Stark shift of 2-fluorobenzaldehyde at 10 kV/cm

Treat 2-fluorobenzaldehyde (SMILES O=Cc1ccccc1F), with the dihedral C(also bonded to C and F)–C–C–O near 180°, as a rigid rotor with principal axes a, b and c, ignoring nuclear spin and any torsion or inversion (whose tunnelling can average away a component of a real dipole). Its calculated dipole (B3LYP/def2-SVPD) is 3.62 D along the a axis. With no angular momentum about the field, a state is a function of the field's direction n = (x, y, z) in the frame (a, b, c). In GHz, with its rounded rotational constants, a coupling of 0.5034 per D·kV/cm and L = −i n×∇ on the unit sphere,

H = 2.55 L_x² + 1.55 L_y² + 0.966 L_z² − 18.2x.

Bound its lowest eigenvalue E, and how well 10 kV/cm orients the dipole. All claims are about this model, not about experiment.

Bounds, including derived ones and any figure marked "at least", are rounded outwards (lower ones down, upper ones up). Gaps and percentages come from the printed bounds.

The field term alone gives E ≥ −18.2. To use the kinetic energy, take Barta's bound E ≥ min Hψ/ψ with ψ = exp(k·n). The linear part of this local energy is (2.516k_x − 18.2)x, when k_y = k_z = 0, and the rest is −2.55(n×k)_x² − 1.55(n×k)_y² − 0.966(n×k)_z². Cancelling the linear part, with k ≈ (7.23, 0, 0), proves E ≥ −81.2, worse than before. The better choice k = (2.2, 0, 0) has

Hψ/ψ ≈ −12.6648x − 4.6754y² − 7.502z².

Add 7.503(x² + y² + z² − 1), which is zero, and complete the squares:

7.503(x − 0.844)² + 2.828y² + 0.001z² − 12.8474.

Done in exact fractions, this gives E ≥ −12.848.

From above, k = (2.7, 0, 0) has |⟨n⟩| = coth 2|k| − 1/(2|k|) = 0.8148556, with |k| = 2.700000, and energy (0.8148556/2.700000)(1.258·2.7² − 18.2·2.7). Hence E ≤ −12.062.

For a convergent ladder, keep the spherical harmonics up to J, and within the rest replace the field term by its minimum, −18.2. That lowers H and leaves only shell J + 1 coupled; higher shells lie above 0.966(J + 2)(J + 3) − 18.2. At J = 0 the coupled levels solve E = −18.2²/[3(−15.68 − E)], the rest of shell 1 lies at −14.68 and −14.10, and the bound is the least of all these.

J | lower | Ritz (upper) | gap/|E| | time
0 | −21 | 0 | 174% | 4 ms
1 | −17.4 | −9.3 | 67% | 4 ms
2 | −13.3 | −11.6 | 14% | 5 ms
3 | −12.16 | −12.04 | 0.99% | 6 ms
4 | −12.0962 | −12.0916 | 0.038% | 7 ms
5 | −12.09444 | −12.09431 | 0.0011% | 10 ms
6 | −12.094399 | −12.094396 | 2.5×10⁻⁵% | 9 ms
7 | −12.094398 | −12.094397 | 8.3×10⁻⁶% | 10 ms

So the exponentials miss E by 6.2% from below and 0.27% from above, and the ladder passes them at J = 3 and J = 4. Second-order perturbation theory, −(18.2²/2.516)/3 = −43.9, is too low by at least 31. Harmonic libration about the field, with quanta 5.930 and 7.511, gives half their sum less 18.2, or −11.48, too high by at least 0.61.

E is concave in the field, and its slope against the relative field is −18.2⟨cos⟩, for the angle between dipole and field. At 9.9 and 10.1 kV/cm it is at least −11.94626 and −12.24272, against at most −12.09439 midway. So (−11.94626 + 12.09439)/0.01 ≤ 18.2⟨cos⟩ ≤ (−12.09439 + 12.24272)/0.01, and for 2-fluorobenzaldehyde ⟨cos⟩ lies in [0.8139, 0.8150]. The next eigenvalue of this H, 2.516 above E without a field, lies in [−4.726158, −4.726157] by the last row's matrices, which is 7.36823 to 7.36825 above it.

Gaps and ratios use the printed bounds unless stated. Intermediate decimals and uncertified values are each rounded from full precision. The comparisons with E use the table's best bounds, which are tighter than the worked exponentials'.